Necessary and sufficient conditions for the Gaussian shell of radius 2 to bind in two dimensions

In the continuum in two dimensions, H = −∇² − g v(r) (ħ = 1, mass ½), with v(r) = e^(−(r − 2)²). For angular momenta m = 1, 2, 3, 4, 5, 7 and 10, bound the coupling at which the first bound state appears.

Bounds and their coefficients are rounded outwards (lower bounds down, sufficient couplings up). The table of lower bounds and the errors come from the printed numbers.

With t = ln r and λ = m, a sector binds exactly when some w(t), which stands for the radial function, has ∫(w′² + λ²w²) dt < g∫q w² dt, where q = r²v. Hölder's inequality and the sharp Sobolev inequality on the line then require g^p I(p) ≥ C(2λ)^(2p−1), with I(p) = ∫q^p dt and C = p^p Γ(p)²/((p − 1)^(p−1) Γ(2p)) (Glaser–Martin–Grosse–Thirring). p = 1 is Bargmann's condition.

I(1) = ∫ r e^(−(r − 2)²) dr ≈ 3.54577, so g ≥ 0.56405λ
I(5/4) = ∫ r^(3/2) e^(−5(r − 2)²/4) dr ≈ 4.65603, so g ≥ 0.75326λ^(6/5)
I(3/2) = ∫ r²e^(−3(r − 2)²/2) dr ≈ 6.27120, so g ≥ 0.75095λ^(4/3)
I(2) = ∫ r³e^(−2(r − 2)²) dr ≈ 11.9065, so g ≥ 0.66927λ^(3/2)
I(3) = ∫ r⁵e^(−3(r − 2)²) dr ≈ 47.2436, so g ≥ 0.53414λ^(5/3)
I(4) = ∫ r⁷e^(−4(r − 2)²) dr ≈ 199.875, so g ≥ 0.45635λ^(7/4)
I(6) = ∫ r¹¹e^(−6(r − 2)²) dr ≈ 3914.51, so g ≥ 0.37582λ^(11/6)
p → ∞ is Hardy's bound. q peaks at r ≈ 2.41, where dq/dr = 2r(1 + 2r − r²)e^(−(r − 2)²) vanishes, and q ≤ 4.9096 gives g ≥ 0.20368λ².

The resulting lower bounds on g are:
m | p = 1 | 5/4 | 3/2 | 2 | 3 | 4 | 6 | ∞
1 | 0.564 | 0.753 | 0.750 | 0.669 | 0.534 | 0.456 | 0.375 | 0.203
2 | 1.12 | 1.73 | 1.892 | 1.892 | 1.69 | 1.53 | 1.33 | 0.814
3 | 1.69 | 2.81 | 3.24 | 3.477 | 3.33 | 3.12 | 2.81 | 1.83
4 | 2.25 | 3.97 | 4.76 | 5.35 | 5.383 | 5.16 | 4.77 | 3.25
5 | 2.82 | 5.19 | 6.42 | 7.48 | 7.809 | 7.62 | 7.18 | 5.09
7 | 3.94 | 7.78 | 10.0 | 12.3 | 13.68 | 13.747 | 13.31 | 9.98
10 | 5.64 | 11.9 | 16.1 | 21.1 | 24.7 | 25.66 | 25.60 | 20.3

Any trial w gives a sufficient coupling, the left side's integral over the right's. Calogero's has a kink at r = R, and the Sobolev optimizers are smooth.
m = 1: min(r/R, R/r) with R = 2.3 gives 2/2.3182, or 0.863. √sech(2 ln(r/2.2)) gives (3π/4)/3.05563, or 0.7711.
m = 2: min(r/R, R/r)² with R = 2.3 gives 4/1.6820, or 2.38. √sech(4 ln(r/2.3)) gives (3π/2)/2.41737, or 1.950.
m = 3: min(r/R, R/r)³ with R = 2.4 gives 6/1.3014, or 4.62. sech(3 ln(r/2.3)) gives 8/2.28364, or 3.5032.
m = 4: min(r/R, R/r)⁴ with R = 2.4 gives 8/1.0546, or 7.59. sech²(2 ln(r/2.3)) gives (64/5)/2.31678, or 5.525.
m = 5: min(r/R, R/r)⁵ with R = 2.4 gives 10/0.88232, or 11.34. sech²(5 ln(r/2.3)/2) gives 16/2.03569, or 7.860.
m = 7: min(r/R, R/r)⁷ with R = 2.4 gives 14/0.66019, or 21.3. sech³(7 ln(r/2.3)/3) gives (128/5)/1.84637, or 13.866.
m = 10: min(r/R, R/r)¹⁰ with R = 2.4 gives 20/0.47564, or 42.1. sech³(10 ln(r/2.4)/3) gives (256/7)/1.41144, or 25.92.

A validated node count gives the true thresholds, and relative errors are measured from the middle of its interval. The table has them for the better upper bound and for the best finite p above. Its last columns share out the latter's loss, unless that is negligible, between the two inequalities, in the true state (uncertified).
m | between | upper bound's error | p | its error | Hölder's share | Sobolev's
1 | 0.76518 and 0.76519 | 0.77% | 5/4 | 1.6% | 71% | 29%
2 | 1.9305 and 1.9306 | 1.0% | 2 | 2.0% | 70% | 30%
3 | 3.49734 and 3.49735 | 0.17% | 2 | 0.58% | 78% | 22%
4 | 5.4671 and 5.4672 | 1.1% | 3 | 1.5% | 63% | 37%
5 | 7.8414 and 7.8415 | 0.24% | 3 | 0.41% | 72% | 28%
7 | 13.8063 and 13.8064 | 0.43% | 4 | 0.43% | 64% | 36%
10 | 25.801 and 25.802 | 0.46% | 4 | 0.55% | 61% | 39%